Local energies of the spin-1 XX chain

Each site n ∈ ℤ has a spin Sₙ of length 1 (ħ = 1), and

H = Σₙ [SˣₙSˣₙ₊₁ + SʸₙSʸₙ₊₁].

Bound the ground-state energy per site, e, by Barta's inequality with Jastrow functions.

Bounds are rounded outwards (lower ones down, upper ones and ⟨H⟩ up), but a fraction's decimal after ≈ is rounded to the nearest. Gaps come from the printed bounds.

Turning S₁, S₃, … by π about z leaves no positive off-diagonal element. The ground state is then nonnegative, so for any ψ > 0, e is an average of the local energy Hψ/ψ per site over configurations, and at least its minimum. For spins of length s and z component m, put ψ = φ Π √binomial(2s, s + m). A step from m to m ± 1 then contributes s ∓ m in place of a square root. In patterns, +, 0 and − are m = 1, 0 and −1.

For φ = 1 the local energy is 0 on the repeated pattern +, −1 on 0, −2 on +−, −2/3 on ++0, −4/3 on ++− and −1.5 on +0+−, and a search of all patterns finds nothing lower than −2.

For φ = Πₙ u^((Sᶻₙ)²), lowering Sᶻₙ and raising Sᶻₙ₊₁ multiplies φ by u^(−2Sᶻₙ + 2Sᶻₙ₊₁ + 2) (with the values before the move).

pattern | local energy | at u = 6/5
+ | 0 | 0.0000
0 | −u² | −1.4400
+0 | −1 | −1.0000
+− | −2u⁻² | −1.3889
+000 | −0.5 − 0.5u² | −1.2200

Each piece of the local energy depends on at most two consecutive spins, so a configuration is a path through overlapping words, and the lowest is a cycle. The table shows a few, including the lowest from a search of them all, the pattern 0, so e ≥ −1.44. In units of 1/450, the pieces that depend on a word's last spin and on none later add up to 0 on ++, −450 on +0, −625 on +−, −450 on 0+, −648 on 00, −450 on 0−, −625 on −+, −450 on −0, 0 on −−. Each is at least −648.

For φ = Πₙ u^(SᶻₙSᶻₙ₊₁), lowering Sᶻₙ and raising Sᶻₙ₊₁ multiplies φ by u^(−Sᶻₙ₋₁ + Sᶻₙ − Sᶻₙ₊₁ + Sᶻₙ₊₂ − 1).

pattern | local energy | at u = 5/6
+ | 0 | 0.0000
0 | −u⁻¹ | −1.2000
+0 | −u | −0.8333
+− | −2u³ | −1.1574
+0− | −2/3 − (2/3)u | −1.2222

With words of four spins, the search finds no cycle below the pattern +0−, so e ≥ −11/9 ≈ −1.2222.

A matrix-product state of bond dimension 32 gives e ≤ −1.116. Each row below optimizes one factor for every product of z components of its type and of even degree. The factors printed above were simplified, so a row of the same type can do better. A gap is the distance to −1.116 as a fraction of |e| ≈ 1.116.

products | factors | e ≥ | gap | some lowest patterns | ⟨H⟩ in ψ | time
one site | 1 | −1.415 | 27% | 0, +− | −0.970 | 0.01 s
pairs, distance ≤ 1 | 2 | −1.216 | 9.0% | 0, +−, +−0 | −1.054 | 0.01 s
pairs, distance ≤ 2 | 3 | −1.190 | 6.6% | 0, +−, +−0 | −1.071 | 0.01 s
pairs, distance ≤ 3 | 4 | −1.167 | 4.6% | 0, +−, ++−− | −1.091 | 0.02 s
pairs, distance ≤ 4 | 5 | −1.161 | 4.0% | 0, +−, ++0−− | not computed | 0.1 s
degree ≤ 4, distance ≤ 2 | 8 | −1.173 | 5.1% | 0, +−, +0− | −1.055 | 0.03 s
degree ≤ 4, distance ≤ 3 | 17 | −1.152 | 3.2% | 0, +−, +0− | −1.083 | 0.08 s

So local energies and that state give −1.152 ≤ e ≤ −1.116. The lower bound comes from the optimized factors of the row “degree ≤ 4, distance ≤ 3”, by a separate certificate that is not printed. For comparison, locally translation-invariant density matrices on five spins give e ≥ −1.152 (0.2 s).